Enclosing the natural occupation numbers of HSeSeH

HSeSeH is a chain H–Se–Se–H with dihedral angle τ (0° is cis), with its middle bond along z. It has Se–H = 1.48 Å, Se–Se = 2.36 Å, ∠HSeSe = 97° and τ = 90°. Ĥ is the Coulomb Hamiltonian of 8 electrons (62 more are frozen) in 7 orbitals: 16b² 17a² 17b² 18a² of Hartree–Fock (RHF) in cc-pVDZ, and the span of their 3 most occupied MP2 natural virtuals. Its rounded integrals define a finite-basis problem, not the continuum one. Energies are in mEh, with totals counted from E(RHF) = −4800.795 Eh. The Fock levels are 16b −514 (72% on Se), 17a −435 (100% on Se), 17b −361 (96% on Se), 18a −359 (96% on Se), 18b 171 (100% on Se), 19b 401 and 19a 411. Percentages are uncertified weights of orbitals on sets of like atoms and, below, of vectors in excitations i → a of the RHF determinant (only the largest are listed).

ψ is the lowest of 254 ¹A states (in C₂), and n₁ ≥ … ≥ n₇ are the eigenvalues of its spin-summed one-electron density matrix. Given sharp floors L under its energy and β under the next level, bound them from the energies E and occupations of trial states φ: Ritz vectors in the Hartree–Fock determinant's Krylov spaces. Bounds are rounded outwards. Widths are taken from the printed bounds; other table entries, intermediate steps and diagnostics use unrounded values.

As an exception, sums of occupations come from their rounded bounds. The margin (±) from Weyl's inequality is rounded up.

The second ¹A level (94% 17b → 18b), rounded down, is β = 233. A verified Cholesky factorization of Ĥ − β plus a rank-one term proves that only ψ lies below it (this step needs the whole matrix, and is not timed below). A converged Temple bound gives L ≈ −24.6794. By Eckart, the angle between φ and ψ has sin²θ ≤ (E − L)/(β − L). Half of any orbital's occupation is a probability, sin²α, and no measurement separates two states by more than their angle, so α moves by at most θ. By min–max this holds for each n_k.

Krylov 4 lies 0.11237 above L, so θ ≤ arcsin √(0.11237/257.679) ≈ 0.02089. Its n₅ = 0.0313 has α = 0.1255, so ψ's lies between 2 sin²(0.1255 − θ) and 2 sin²(0.1255 + θ), in [0.021, 0.043]. Its n₄ = 1.9714 has α = 1.4510, so ψ's lies between 2 sin²(1.4510 − θ) and 2 sin²(1.4510 + θ), in [1.960, 1.981]. Weyl's inequality with the trace distance gives only n₅ = 0.0313 ± 0.0418, which does not even prove it positive. The last column divides by the uncertified true n₅ = 0.0322.
φ | dimension | ms to find φ | E − L | θ ≤ | true θ (uncertified) | n₄ of φ | of ψ | n₅ of φ | of ψ | width/n₅
RHF | 1 | <0.1 | 24.7 | 0.315 | 0.16 | 2 | [1.808, 2] | 0 | [0, 0.192] | 6.0
Krylov 2 | 2 | 0.5 | 2.16 | 0.0917 | 0.052 | 1.9832 | [1.933, 2] | 0.0177 | [0, 0.069] | 2.1
Krylov 4 | 4 | 0.9 | 0.112 | 0.0209 | 0.014 | 1.9714 | [1.960, 1.981] | 0.0313 | [0.021, 0.043] | 0.68
Krylov 6 | 6 | 1 | 0.0101 | 0.00626 | 0.0040 | 1.9702 | [1.9671, 1.9732] | 0.0325 | [0.0293, 0.0358] | 0.20
Krylov 8 | 8 | 2 | 0.000520 | 0.00143 | 0.00081 | 1.9703 | [1.9696, 1.9711] | 0.0322 | [0.0315, 0.0330] | 0.047

With Krylov 8's θ ≤ 0.00143:
occupation | φ's natural orbital | in φ | α | in ψ
n₁ | 95% 16b | 1.9945 | 1.5182 | [1.99417, 1.99478]
n₂ | 95% 17b | 1.9931 | 1.5121 | [1.99276, 1.99344]
n₃ | 83% 18a | 1.9910 | 1.5037 | [1.99063, 1.99140]
n₄ | 83% 17a | 1.9703 | 1.4487 | [1.9696, 1.9711]
n₅ | 100% 18b | 0.0322 | 0.1273 | [0.0315, 0.0330]
n₆ | 100% 19b | 0.0102 | 0.0713 | [0.00975, 0.01057]
n₇ | 100% 19a | 0.0087 | 0.0659 | [0.00831, 0.00906]

The weak occupations, from n₅ on, add up to [0.0495, 0.0527], while 8 less the others gives [0.0492, 0.0529]. Between 0.02 and 1.98, a common rule for choosing active orbitals, lie n₄ to n₅, and provably no others. Lowering L by 0.1 would widen n₅ to [0.023, 0.043], by 1 to [0.008, 0.071] and by 10 to [0, 0.201].

Varying Se–Se, with new orbitals, Krylov 8 gives:
Se–Se | E − L | β − L | θ ≤ | n₄ of φ | of ψ | n₅ of φ | of ψ
2.10 Å | 0.000110 | 368 | 0.000546 | 1.9833 (18a) | [1.98313, 1.98353] | 0.0182 (18b) | [0.01800, 0.01842]
2.36 Å | 0.000520 | 258 | 0.00143 | 1.9703 (17a) | [1.9696, 1.9711] | 0.0322 (18b) | [0.0315, 0.0330]
2.80 Å | 0.00997 | 115 | 0.00932 | 1.8936 (17a) | [1.885, 1.902] | 0.1092 (18b) | [0.100, 0.118]
3.20 Å | 0.0294 | 52 | 0.0239 | 1.7400 (18a) | [1.707, 1.772] | 0.2626 (18b) | [0.231, 0.296]
3.80 Å | 0.0398 | 16 | 0.0504 | 1.4415 (18a) | [1.349, 1.530] | 0.5599 (18b) | [0.471, 0.653]

So n₅ rises at each step from 2.10 Å to 3.80 Å.